Seven quantum particles joined as a network of 8 bonds: bounds from springs

Seven distinguishable particles of mass 1, except that number 3 has mass 4, move in the three-dimensional continuum at zero total momentum. They are bonded along 12, 13, 23, 25, 27, 34, 45, 46, and H = Σpᵢ²/2mᵢ + Σ_bonds v(r), with ħ = 1. Bound the ground-state energy E for v = −1/r and v = r^(3/2).

Bounds are rounded outwards (lower ones down, upper ones up), and the constants in their formulas in the safe direction. Percentages come from the printed numbers.

If the kinetic energy is at least Σap², with each p conjugate to its bond, then E is at least the sum of the lowest levels e(a) of ap² + v. The naive split divides each particle's 1/2m equally among its bonds. Any springs kr²/2 on the bonds give a split that wastes nothing: if their ground state has ⟨r²⟩ = (3/2)D on a bond, then a = kD²/2 and p = Σₗ⟨rₗ·r⟩pₗ/⟨r²⟩ (optimized Hall–Post). In the tables D, a and e are rounded down in turn, and sums count each bond of a row. For k = 1 the normal modes' z = ω² solve (z − 2)(4z⁵ − 47z⁴ + 190z³ − 318z² + 224z − 55) = 0, and are 0.5833, 0.8024, 1.539, 2, 3.793, 5.032, so Σω = ΣD ≈ 8.505.
bonds | naive a | D | a
12 | 1/4 + 1/8 = 3/8 | 1.083548 | 0.587038
13 | 1/4 + 1/24 = 7/24 | 0.881536 | 0.388552
23 | 1/8 + 1/24 = 1/6 | 0.762410 | 0.290634
25 | 1/8 + 1/4 = 3/8 | 1.130213 | 0.638690
27 | 1/8 + 1/2 = 5/8 | 1.298442 | 0.842975
34 | 1/24 + 1/6 = 5/24 | 0.874293 | 0.382194
45 | 1/6 + 1/4 = 5/12 | 1.155343 | 0.667408
46 | 1/6 + 1/2 = 2/3 | 1.319367 | 0.870364

For v = −1/r, scaling gives e(a) = −0.25/a. The best springs obey k ∝ 1/D^(3/2), solved by iteration (0.06 s) and rounded.
bond | naive e | e at k = 1 | tuned k | D | a | e
12 | −0.6667 | −0.4259 | 0.52 | 1.3901 | 0.5024 | −0.4977
13 | −0.8572 | −0.6435 | 0.81 | 1.0299 | 0.4295 | −0.5821
23 | −1.5000 | −0.8602 | 1 | 0.8961 | 0.4014 | −0.6229
25 | −0.6667 | −0.3915 | 0.35 | 1.8104 | 0.5735 | −0.4360
27 | −0.4000 | −0.2966 | 0.16 | 3.0580 | 0.7481 | −0.3342
34 | −1.2000 | −0.6542 | 0.65 | 1.1931 | 0.4626 | −0.5405
45 | −0.6000 | −0.3746 | 0.32 | 1.9212 | 0.5905 | −0.4234
46 | −0.3750 | −0.2873 | 0.14 | 3.3453 | 0.7833 | −0.3192
Summing over bonds gives E ≥ −6.2656 (naive), −3.9338 (k = 1) and −3.7560 (tuned k). Parabolas α + 0.168 kr²/2 that touch v lie above it, so envelope theory gives Σα + (3/2)Σω ≤ −5.0102 + 8.1525 × √0.168, and E ≤ −1.6686. A Gaussian with variances sD has ⟨H⟩ ≤ 2.0382/s − 5.0973/√s, so E ≤ −3.1869 at s = 0.639. Write it as exp(−ρ²/4s). Any function of this hyperradius ρ sees at most −0.45294∇² − 20.710/ρ in 18 dimensions, the operator that reproduces those terms, so E ≤ −3.2765.
Thus −3.7560 ≤ E ≤ −3.2765. Relative to the best upper bound, the three splits fall short by 91%, 20% and 15%, and the envelope misses by 49%. Tuning the springs closes 27% of the gap left at k = 1.

For v = r^(3/2), scaling gives e(a) ≥ 2.70809 a^(3/7). The best springs obey k ∝ 1/D^(1/4), solved by iteration (0.06 s) and rounded.
bond | naive e | e at k = 1 | tuned k | D | a | e
12 | 1.778 | 2.15536 | 0.91 | 1.124670 | 0.575521 | 2.13713
13 | 1.597 | 1.80597 | 0.96 | 0.904616 | 0.392798 | 1.81441
23 | 1.256 | 1.59466 | 1 | 0.779021 | 0.303436 | 1.62439
25 | 1.778 | 2.23468 | 0.9 | 1.186184 | 0.633164 | 2.22637
27 | 2.214 | 2.51691 | 0.86 | 1.395034 | 0.836831 | 2.50904
34 | 1.382 | 1.79325 | 0.96 | 0.901411 | 0.390020 | 1.80890
45 | 1.860 | 2.27720 | 0.89 | 1.217249 | 0.659354 | 2.26538
46 | 2.276 | 2.55164 | 0.86 | 1.418659 | 0.865415 | 2.54541
Summing over bonds gives E ≥ 14.141 (naive), 16.92967 (k = 1) and 16.93103 (tuned k). Parabolas α + 1.53 kr²/2 that touch v lie above it, so envelope theory gives Σα + (3/2)Σω ≤ 2.479 + 12.161 × √1.53, and E ≤ 17.522. A Gaussian with variances sD has ⟨H⟩ ≤ 3.04011/s + 18.6049 s^(3/4), so E ≤ 16.945 at s = 0.419. Functions of its hyperradius see at most −0.675580∇² + 2.15107 ρ^(3/2) in 18 dimensions, so E ≤ 16.942.
Thus 16.93103 ≤ E ≤ 16.942. Relative to the best upper bound, the three splits fall short by 17%, 0.073% and 0.065%, and the envelope misses by 3.4%. Tuning the springs closes 11% of the gap left at k = 1.